An acceptor in a cubic valence band

The Luttinger parameters are γ₁ = 1, γ₂ = 0.1 and γ₃ = 0.35. With spin-3/2 matrices J, in effective atomic units, H = 0.625p² − 0.1Σ_a p_a²J_a² − 0.35Σ_(a<b) p_ap_b(J_aJ_b + J_bJ_a) − 1/r. Enclose E, the lowest level with F_z = L_z + J_z ≡ 3/2 mod 4 and odd parity, in the 3D continuum.

Bounds, including intermediate ones, are rounded outwards (lower ones down, upper ones up), and each ε up to which W ≥ 0 is proved is rounded down. Gaps and percentages come from the printed numbers.

The bands' inverse masses are 0.8 and 1.2 along [001], and 0.3 and 1.7 along [111]. The kinetic energy is ½p·Gp for a 12×12 matrix G, whose symmetric choice has eigenvalues −0.08681 (×4), 1.037 (×4), 1.85 (×2) and 2.25 (×2). The momenta commute, so −0.38iε_abc J_c + 0.33iε_abc J_c³ can be added to G_ab for free, which makes them 0.2957 (×4), 0.3080 (×4), 1.80125 (×2) and 2.99125 (×2).

The kinetic energy is at least 0.1475p², and the sector's lowest Coulomb level has n = 2, so E ≥ −1/(2·0.295·2²) ≥ −0.4238. From above, the trial function r e^(−λr) with nℓ, m, spin = 2p, 0, 3/2 has ⟨H⟩ = 0.46λ² − 0.5λ, and λ = 0.54 gives E ≤ −0.1358.

To prove E ≥ ε, show that H − ε has no negative eigenvalue. For a share t of the kinetic energy, write H − ε = [t(p² + λ²)/2 − 1/r] + W. The bracket is diagonal in the Sturmians, which are Coulomb functions with the common exponent λ and ⟨1/r⟩ = 1. Its entries are tλn − 1, with n = radial nodes + ℓ + 1, so only the first few are negative. W is a sum of squares ‖Xψ‖². Projecting each Xψ on a few Sturmians can only lower it, and leaves a finite matrix (Bazley–Fox).

Now every square is projected on n ≤ N + 1 and ℓ ≤ max ℓ + 1. The upper bound is Rayleigh–Ritz's on n ≤ N, with its own λ, and both are checked in interval arithmetic.
N | max ℓ | functions | λ | t | lower | upper | gap/binding | seconds, given λ
2 | 1 | 3 | 1.5 | 0.27 | −0.313 | −0.221 | 0.34 | 0.1
3 | 2 | 6 | 1.4 | 0.29 | −0.306 | −0.221 | 0.31 | 0.1
4 | 3 | 16 | 1.4 | 0.28 | −0.2795 | −0.2667 | 0.047 | 0.2
6 | 5 | 47 | 1.4 | 0.28 | −0.2750 | −0.2726 | 0.0088 | 0.2
8 | 6 | 89 | 2 | 0.13 | −0.27415 | −0.27294 | 0.0044 | 0.2
11 | 7 | 212 | 2 | 0.13 | −0.273696 | −0.273551 | 5.3e-4 | 0.4
15 | 8 | 356 | 2 | 0.13 | −0.273665 | −0.273576 | 3.3e-4 | 0.8
19 | 9 | 690 | 2.5 | 0.087 | −0.2736312 | −0.2736217 | 3.5e-5 | 2
The binding energy obeys 0.2736217 ≤ −E ≤ 0.2736312, and relative gaps use its lower end. The earlier lower bound falls short of the best upper one by 55% (G's least eigenvalue).

At N = 11 and ε = −0.273696, W = ½p·(G − 0.13)p + 0.013696.

Keeping only the lowest angular momenta, at N = 11 and the same λ, with t searched afresh:
max ℓ | its weight in ψ at N = 19 (uncertified) | lower | upper
1 | 0.9188 | −0.321 | −0.221
3 | 0.0732 | −0.2777 | −0.2681
5 | 0.0074 | −0.27406 | −0.27303

At N = 11 and λ = 2, a small t leaves more Sturmians with tλn < 1, and a large t makes W ≥ 0 fail sooner:
t | 1/(tλ) | W ≥ 0 is proved up to ε = | lower
0.01 | 50.0 | −0.0200 | none found
0.03 | 16.7 | −0.0600 | none found
0.07 | 7.14 | −0.1400 | −0.27374
0.13 | 3.85 | −0.2600 | −0.273696
0.21 | 2.38 | −0.4200 | −0.421

The best Ritz function's moments (uncertified), with the first trial's in brackets, are ⟨1/r⟩ ≈ 0.547 (0.270), ⟨r⟩ ≈ 2.33 (4.63), ⟨p²⟩ ≈ 1.33 (0.292), ⟨J_z⟩ ≈ 0.720 (1.50) and ⟨J_z²⟩ ≈ 1.27 (2.25).

Other levels, bounded the same way:
sector | level | lower | upper | level − E ≥ | ≤
F_z ≡ 3/2 mod 4, even | 1 | −0.71697 | −0.71626 | −0.44335 | −0.44262
F_z ≡ 1/2 mod 4, even | 1 | −0.71697 | −0.71626 | −0.44335 | −0.44262
F_z ≡ 1/2 mod 4, odd | 1 | −0.27366 | −0.27357 | −0.00004 | 0.00007

Varying a factor on γ₂ and γ₃:
factor | binding at least | at most
0.3 | 0.14558 | 0.14559
0.6 | 0.17897 | 0.17898
0.9 | 0.24006 | 0.24010
1 | 0.27362 | 0.27364